A waveguide of width 5 with two bulges

x | 0 | 3 | 6 | 7 | 9 | 11 | 17 | 20 | 22
ceiling | 5 | 4 | 4 | 6 | 9 | 5 | 6 | 4 | −1
floor | 0 | 1 | −1 | −2 | −1 | −2 | −4 | −5 | −6

Two hard walls run straight between these heights, and level beyond them. Bound the eigenvalues λₙ of −∇² below the continuum.

Bounds are rounded outwards (lower ones down, upper ones up), and all levels with the potential V are rounded down. Gaps and percentages come from the printed numbers.

The continuum's edge is π²/25 = 0.3947842. A cross-section of width w costs at least V = π²/w², so the lowest level of −f″ + Vf is a lower bound. Trial states f(x) times the local transverse ground state instead see W = V + (π²(a² + ab + b²)/3 + (a − b)²/4)/w², where a and b are the floor's and ceiling's slopes. So every level of −f″ + Wf is an upper bound (Born–Huang).

x | w | a, b | Ww²
0 to 3 | 5 to 3 | 1/3, −1/3 | 28π²/27 + 1/9 = 10.35
3 to 6 | 3 to 5 | −2/3, 0 | 31π²/27 + 1/9 = 11.44
6 to 7 | 5 to 8 | −1, 2 | 2π² + 9/4 = 21.99
7 to 9 | 8 to 10 | 1/2, 3/2 | 25π²/12 + 1/4 = 20.81
9 to 11 | 10 to 7 | −1/2, −2 | 11π²/4 + 9/16 = 27.70
11 to 17 | 7 to 10 | −1/3, 1/6 | 37π²/36 + 1/16 = 10.21
17 to 20 | 10 to 9 | −1/3, −2/3 | 34π²/27 + 1/36 = 12.46
20 to 22 | 9 to 5 | −1/2, −5/2 | 43π²/12 + 1 = 36.37

At the energy edge − κ², the solution that decays on the left starts with f′/f = κ. By Sturm, a level lies lower exactly if f has a node or ends with f′/f < −κ. In unit steps, integrate with each step's least V at κ = 0.5, and with its largest W at κ = 0.42. The integration carries unrounded values.

to x | w there | least V | f′/f | largest W | f′/f
1 | 13/3 | 0.395 | 0.500 | 0.551 | 0.522
2 | 11/3 | 0.526 | 0.581 | 0.770 | 0.686
3 | 3 | 0.734 | 0.723 | 1.150 | 0.919
4 | 11/3 | 0.734 | 0.758 | 1.271 | 1.012
5 | 13/3 | 0.526 | 0.655 | 0.851 | 0.835
6 | 5 | 0.395 | 0.552 | 0.609 | 0.679
7 | 8 | 0.154 | 0.362 | 0.880 | 0.785
8 | 9 | 0.122 | 0.248 | 0.325 | 0.505
9 | 10 | 0.099 | 0.161 | 0.257 | 0.362
10 | 17/2 | 0.099 | 0.098 | 0.383 | 0.386
11 | 7 | 0.137 | 0.082 | 0.565 | 0.518
12 | 15/2 | 0.175 | 0.104 | 0.208 | 0.334
13 | 8 | 0.154 | 0.103 | 0.181 | 0.222
14 | 17/2 | 0.137 | 0.086 | 0.159 | 0.132
15 | 9 | 0.122 | 0.058 | 0.141 | 0.046
16 | 19/2 | 0.109 | 0.020 | 0.126 | −0.047
17 | 10 | 0.099 | −0.026 | 0.113 | −0.164
18 | 29/3 | 0.099 | −0.075 | 0.133 | −0.302
19 | 28/3 | 0.106 | −0.124 | 0.143 | −0.550
20 | 9 | 0.113 | −0.178 | 0.154 | −1.409
21 | 7 | 0.122 | −0.244 | 0.742 | node
22 | 5 | 0.201 | −0.248 | 1.455 | –

The first ends above −0.5 with no node, so no level is below 0.1447. The second has a node, so λ₁ ≤ 0.2184. These and finer steps give these levels, where with V only the first is a bound:

step | levels with V | with W
1 | 0.1487, 0.2220, 0.3454 | 0.2112
1/4 | 0.1566, 0.2360, 0.3609 | 0.2017, 0.3791
1/32 | 0.1591, 0.2407, 0.3661 | 0.1991, 0.3710

Cutting off a lead 1.5 widths down with a Robin wall of coefficient κ leaves a tail that costs at least its threshold minus κ². So λₙ is at least the smaller of that and the cut region's n-th level, which finite elements bound by Lehmann–Goerisch. The same functions, with tails that decay at the rate κ, give upper bounds. Binding is the edge minus the upper bound.

n | κ | lower | upper | binding/edge | gap/binding
1 | 0.4568 | 0.186049 | 0.186051 | 52.9% | 0.00096%
2 | 0.3098 | 0.298778 | 0.298783 | 24.3% | 0.0052%

Neumann cuts at x = 0 and 22 leave level 3 at or above 0.4084, so exactly two levels lie below the edge. Of the binding energies of the first two, in steps of 1/32, V gives 113% and 161%, and W gives 94% and 25%. The stepped V also has one spurious level.